Bose–Bose mixture on the body-centred cubic lattice at filling 1/2 + 1/2

Each site of the infinite body-centred cubic lattice holds any number of bosons a and b, with n = n_a + n_b. A site has 8 neighbours.
H = −Σ_⟨ij⟩ K_ij + Σ u_i, with K_ij = a_i†a_j + ½b_i†b_j + h.c. and u = 15n_a(n_a − 1) + 30n_b(n_b − 1) − 15n_a n_b.
Bound e, the lowest energy per site at mean density ⟨n_a⟩ = 1/2 and ⟨n_b⟩ = 1/2.

Bounds and percentage ranges are rounded outwards (lower ends down, upper ends up), and the tail's coefficients down. Gaps and other percentages come from the printed numbers.

Anderson's bound writes H as a sum of overlapping cluster Hamiltonians h, each at least its lowest level. A chemical potential handles the density: replacing u by v = u + 8.2n shifts e by 8.2. Each h conserves N = Σ n, so small N can be diagonalized (levels at or near the minimum are rounded down, to certified floors). For the tail of large N, h is bounded by a sum of one-site floors, since K_ij ≤ κ_i + κ_j with κ = n_a + ½n_b, and minimizing over the composition gives u ≥ (105/16)n² − 15n_a − 30n_b. Of the coefficients of n_a and n_b, the lower is used for n.
A bond has h = −K₁₂ + (1/8)(v₁ + v₂). On |a, b⟩, |ab, 0⟩ (symmetrized) it is [2.05, −3/2; −3/2, 0.175]. For N = 0…7 the lowest levels, with their (N_a, N_b), are 0, 0.025 (1, 0), −0.6564 (1, 1), −0.273 (2, 1), −0.651 (2, 2), 0.806 (3, 2), 3.887 (4, 2), 7.611 (4, 3). For whole n the floor is 0.82031n² − 3.225n ≥ 3n − 11.776 on each end, so h ≥ 3N − 23.552, which is at least 0.448 from N = 8 on. So e ≥ −8.2 + 4 × (−0.6564) ≥ −10.826.

Trial states bound e from above. The best Gutzwiller product of one-site states that was found has probabilities P(0), P(1), … ≈ 0.394, 0.231, 0.357, 0.018, <0.001, … with |⟨a⟩| = 0.55 and |⟨b⟩| = 0.45. From its unrounded amplitudes, on-site energy −5.2222 and hopping −3.2365 give e ≤ −8.458. Products of clusters of 2 sites, holding 1/8 of the bonds, give −8.473. Those of 3 sites, holding 1/6 of the bonds, give −8.478.

In the table, a cluster's bonds first have equal weights within a class, each with its share of its ends. Then each u, n_a, n_b and bond gets its own weight. The chemical potential is optimized for every entry. Sectors up to the listed N are certified one by one, on symmetric states, which hold the lowest level by Perron–Frobenius. Gaps from the reweighted bounds to −8.478 are relative to T = 3.24, the size of the hopping energy in the cluster product.
clusters | sites | N ≤ | states in the largest sector | e ≥ (equal) | e ≥ (reweighted) | gap | seconds
bonds | 2 | 18 | 50 | −10.826 | −10.826 | 72% | 0.8
pairs of adjacent bonds | 3 | 13 | 512 | −9.895 | −9.833 | 42% | 3
4-rings | 4, 4 | 16 | 3569 | −9.620 | −9.620 | 35% | 15

For the 4-rings, leaving the weights of n, of u or of the bonds unoptimized gives −9.620, −9.620 or −9.620. With all weights free, also making equivalent sites agree on every P(n) up to n = 4 adds nothing visible. Thus −9.620 ≤ e ≤ −8.478, and the Gutzwiller bound is too high by 0.61% to 36% of T.

With the hopping scaled by s, using reweighted pairs of adjacent bonds:
s | e ≥ | Gutzwiller e ≤
1/4 | −7.649 | −7.499
1/2 | −8.116 | −7.499
3/4 | −8.872 | −7.768
5/4 | −10.928 | −9.345
3/2 | −12.110 | −10.345
2 | −14.629 | −12.545
As e is concave in s, the true hopping energy at s = 1 is at least (−14.629 + 8.478)/1 = −6.151 and at most (−8.478 + 7.649)/0.75 < −1.105.